Lehmann's bounds on two ¹A₁ levels of LiHeH₂⁵⁺ (60° rhombus, R = 1.25 bohr)

Two electrons move in the continuum around fixed nuclei: Li, H(1), He and H(2) go round a rhombus of side R, whose angle at Li is 60°, where R = 1.25. In atomic units Ĥ = h₁ + h₂ + 1/r₁₂, with h = −∇²/2 − 3/r_Li − 1/r_H(1) − 2/r_He − 1/r_H(2). Energies omit the nuclear repulsion, 1/1.25 + 2·2/1.25 + 2·3/1.25 + 6/2.165 ≈ 11.571. The point group is C2v, with Li at (0, 0, 0.93), H(1) at (0, 0.63, −0.15), He at (0, 0, −1.24) and H(2) at (0, −0.63, −0.15). In the sector ¹A₁ (totally symmetric), the levels are E₀ ≤ E₁ ≤ …, with each multiplet counted once. Enclose the lowest few together.

Energy bounds are rounded outwards (lower ones and ρ down, upper ones up), and certified gaps are rounded up. The height above E₀ and its percentage come from the printed bounds.

The states of h below −1.76 are counted by the eigenvalues above 1 of its Birman–Schwinger kernel. Expanding that in 1540 Sturmians, with a bound on the rest, shows that eigenvalue number 16 is at most 0.975, so there are only 15: 8×a₁ + 3×b₂ + 3×b₁ + a₂. Gaussian orbitals |i⟩ approximate those, and 2×b₂ + 3×a₁ + 2×b₁ more allow for correlation. Bounds on their residuals prove h ≥ Σ eᵢ|i⟩⟨i| − 1.76(1 − P), where P projects on all 22. These are the main ones used below, with their radius about the centre of charge, their mean inverse distance from each kind of centre (which shows where they sit) and their e:

orbital | √⟨r²⟩ | ⟨1/r_Li⟩ | ⟨1/r_H(1)⟩ | ⟨1/r_He⟩ | e
1a₁ | 1.01 | 2.88 | 0.87 | 0.50 | −7.111
2a₁ | 1.16 | 0.76 | 1.06 | 1.63 | −5.308
3a₁ | 1.31 | 0.91 | 1.00 | 1.38 | −3.855
4a₁ | 2.0 | 0.83 | 0.57 | 0.42 | −2.803
5a₁ | 2.4 | 0.54 | 0.53 | 0.60 | −2.331
6a₁ | 2.0 | 0.54 | 0.61 | 0.48 | −2.184

Without repulsion a configuration has its bare energy, the sum of its e. A state with an electron outside P is only known to lie above −7.111 − 1.76 = −8.871, a ceiling on every bound from these orbitals. Bazley's projection restores part of the repulsion: by Cauchy–Schwarz, 1/r₁₂ is at least the operator that is (Q r₁₂ Q)⁻¹ on a set Q of configurations and 0 elsewhere, so that replacement lowers every level.

Alone in Q, a configuration is lifted by 1/⟨r₁₂⟩, which is less than its true ⟨1/r₁₂⟩, while the others stay at their bare energies. The lowest few are:

sector | configuration | bare | ⟨r₁₂⟩ | bare + 1/⟨r₁₂⟩ | ⟨1/r₁₂⟩
¹A₁ | (1a₁)² | −7.111 − 7.111 = −14.222 | 0.7723 | −12.93 | 1.79
¹A₁ | 1a₁ 2a₁ | −7.111 − 5.308 = −12.419 | 1.691 | −11.83 | 0.797
¹A₁ | 1a₁ 3a₁ | −7.111 − 3.855 = −10.966 | 1.642 | −10.36 | 0.918
¹A₁ | (2a₁)² | −5.308 − 5.308 = −10.616 | 1.204 | −9.79 | 1.13
¹A₁ | 1a₁ 4a₁ | −7.111 − 2.803 = −9.914 | 1.740 | −9.34 | 0.792
¹A₁ | 1a₁ 5a₁ | −7.111 − 2.331 = −9.442 | 2.464 | −9.04 | 0.533
¹A₁ | 1a₁ 6a₁ | −7.111 − 2.184 = −9.295 | 2.125 | −8.82 | 0.554

That projection supplies a ρ ≤ Eₙ. Take the lowest n Ritz functions ψ of K correlated Gaussians, with upper bounds λ and residuals r = (Ĥ − λ)ψ. If their matrix of (Ĥ − x)(Ĥ − ρ) has k negative eigenvalues, then at least k levels lie between x and ρ, so Eₙ₋ₖ > x. That is Lehmann's bound. Even with half its kinetic energy, h is certified to stay above −13.1. So with T the electrons' kinetic energy and any s > 0, Ĥ + c ≥ (T + s)/2 for c = 26.2 + s/2. Dividing the product by Ĥ + c gives a weighted bound, in which (ρ + c)μ takes the place of ‖r‖² when x is near λ, for a certified μ ≥ 2⟨r|(T + s)⁻¹|r⟩. For comparison, "one by one" estimates the gap from applying that to single functions from the top down, each taking as its ρ the better of the result for the level above and Bazley's bound on it.

¹A₁ has 11·12/2 (a₁⊗a₁) + 5·6/2 (b₂⊗b₂) + 5·6/2 (b₁⊗b₁) + 1·2/2 (a₂⊗a₂) = 97 configurations. With Q made from the lowest orbitals:

orbitals | size of Q | E₀ ≥ | E₁ ≥ | E₂ ≥
1 | 1 | −12.928 | −12.419 | −10.966
2 | 3 | −12.905 | −11.778 | −10.966
3 | 6 | −12.888 | −11.737 | −10.245
4 | 7 | −12.885 | −11.736 | −10.241
6 | 12 | −12.859 | −11.733 | −10.238
9 | 21 | −12.850 | −11.726 | −10.237
15 | 49 | −12.843 | −11.721 | −10.199
18 | 66 | −12.783 | −11.711 | −10.196
22 | 97 | −12.752 | −11.697 | −10.131

Take n = 2, ρ = −10.131, s = 5 and c = 28.7. In brackets is each Ritz value's gap to its weighted lower bound, with both rounded outwards:

K | λ₀ | λ₁ | seconds
8 | −12.543 (1.354) | −11.520 (2.134) | 0.1
16 | −12.610 (0.330) | −11.600 (0.836) | 0.4
32 | −12.625 (0.063) | −11.632 (0.184) | 0.9
64 | −12.628 (0.012) | −11.638 (0.024) | 3.1
128 | −12.6293 (0.0012) | −11.6395 (0.0028) | 12
256 | −12.62944 (0.00013) | −11.63967 (0.00027) | 48

At K = 256, the certified gaps compare with the estimates from the matrix's diagonal alone:

level | ‖r‖²/(ρ − λ) | unweighted gap | μ(ρ + c)/(ρ − λ) | weighted gap | one by one
E₀ | 0.579/2.49844 ≈ 0.23 | 0.24 | 1.60×10⁻⁵·18.569/2.49844 ≈ 0.00012 | 0.00013 | 0.00028
E₁ | 0.558/1.50867 ≈ 0.37 | 0.37 | 2.16×10⁻⁵·18.569/1.50867 ≈ 0.00027 | 0.00027 | 0.00027

level | leading configurations (uncertified) | best enclosure | height above E₀
E₀ | (1a₁)² 90%, 1a₁ 2a₁ 7% | [−12.62957, −12.62944] | —
E₁ | 1a₁ 2a₁ 87%, (1a₁)² 6% | [−11.63994, −11.63967] | [0.98950, 0.98990] (±0.020%)